Bottom of the lowest band, from local energies, in a rectangular lattice with plane group p2mg

A particle in the infinite continuum has H = −∇² + V, where

V = −2 C₁ − 3 C₂
C₁ = cos y
C₂ = sin x sin 2y

The coordinates are the phases bᵢ·r of the cell's reciprocal basis, so ∇² = ∂x² + 0.75∂y², with energies in units of ħ²b₁²/2m. Reciprocal vectors G = (h, j) have integer entries, and |G|² = h² + 0.75j². Bound the least energy E₀, which is measured from V's mean.

Bounds are rounded outwards (lower ones down, upper ones up). Percentages come from the printed numbers.

Term by term V ≥ −(2×1 + 3×1) = −5, and subdividing the cell proves V ≥ v = −4.49. To improve on E₀ ≥ −4.49, write H = (∇ + ∇S)†·(∇ + ∇S) + ε, with S real and periodic. Here ε = V + ∇²S − |∇S|² is the local energy of exp(−S). The first term is nonnegative and annihilates exp(−S), so min ε ≤ E₀ ≤ max ε (Barta).

Build S from C₁ and C₂. Each symmetrized wave C below has −∇²C = tC, so its coefficient in ∇Cᵢ·∇Cⱼ is that in CᵢCⱼ times (tᵢ + tⱼ − t)/2.

wave | t | size at most
C₁ | 0.75 | 1
C₂ | 4 | 1
C₃ = sin x sin y | 1.75 | 1
C₄ = cos 2y | 3 | 1
C₅ = cos 2x | 4 | 1
C₆ = sin x sin 3y | 7.75 | 1
C₇ = cos 4y | 12 | 1
C₈ = cos 2x cos 4y | 16 | 1

C₁² = 1/2 + (1/2) C₄, so |∇C₁|² = 3/8 − (3/8) C₄
C₁C₂ = (1/2) C₃ + (1/2) C₆, so ∇C₁·∇C₂ = (3/4) C₃ − (3/4) C₆
C₂² = 1/4 − (1/4) C₅ − (1/4) C₇ + (1/4) C₈, so |∇C₂|² = 1 − (1/2) C₅ + (1/2) C₇ − C₈

For S = s₁C₁ + s₂C₂, ε has mean −0.375 s₁² − s₂², and its terms include C₁ times −2 − 0.75 s₁ and C₂ times −3 − 4 s₂.

The coefficients −8/3 and −0.75 would make ∇²S cancel V. Tuned for a term-by-term estimate, S = −0.67 C₂ gives
ε = −0.4489 − 2 C₁ − 0.32 C₂ + 0.22445 C₅ − 0.22445 C₇ + 0.4489 C₈.
The waves add up to at most 3.218 in size, so E₀ ≥ −3.67.

Tuned for the true minimum, S = −0.55 C₁ − 0.48 C₂ gives
ε = −0.3438375 − 1.5875 C₁ − 1.08 C₂ − 0.396 C₃ + 0.1134375 C₄ + 0.1152 C₅ + 0.396 C₆ − 0.1152 C₇ + 0.2304 C₈.
At (π/2, 0), ε ≈ −2.28, and subdivision proves −2.44 ≤ ε ≤ 2.4 everywhere.

Since min ε is concave in S, it can be maximized numerically, and then proved by subdivision. The listed waves join S in order of their terms' sizes in the last ε above. The shortfall is measured from the upper end of −1.78019 ≤ E₀ ≤ −1.78018, which Ritz's method and a Schur complement give in 469 fully symmetric functions (the ground state is positive, so it has that symmetry).

waves in S | rounded coefficients of C₁, C₂ | E₀ ≥ | relative shortfall | time
C₁ and C₂ | −0.55, −0.49 | −2.431 | 37% | 38 ms
+ C₃, C₆ | −1.2, −0.39 | −2.136 | 20% | 51 ms
+ C₄, C₅, C₇, C₈ | −1.3, −0.44 | −1.950 | 9.5% | 89 ms
+ 8 more from the previous row's ε | −1.5, −0.45 | −1.837 | 3.2% | 0.2 s
+ 16 more from the previous row's ε | −1.7, −0.41 | −1.7901 | 0.56% | 0.8 s

Add one wave to C₁ and C₂ and optimize again. C₃ with a rounded coefficient of −0.57 gives E₀ ≥ −2.154 (removing 43% of the shortfall), C₅ with 0.070 gives −2.178 (39%), C₆ with 0.042 gives −2.383 (7.4%), C₇ with −0.026 gives −2.270 (25%) and C₈ with 0.023 gives −2.274 (24%). C₄ removes little or nothing.

Second-order perturbation theory gives −2²×(1/2)/0.75 − 3²×(1/4)/4 ≈ −3.229, which is provably too low, by about 81% of |E₀|.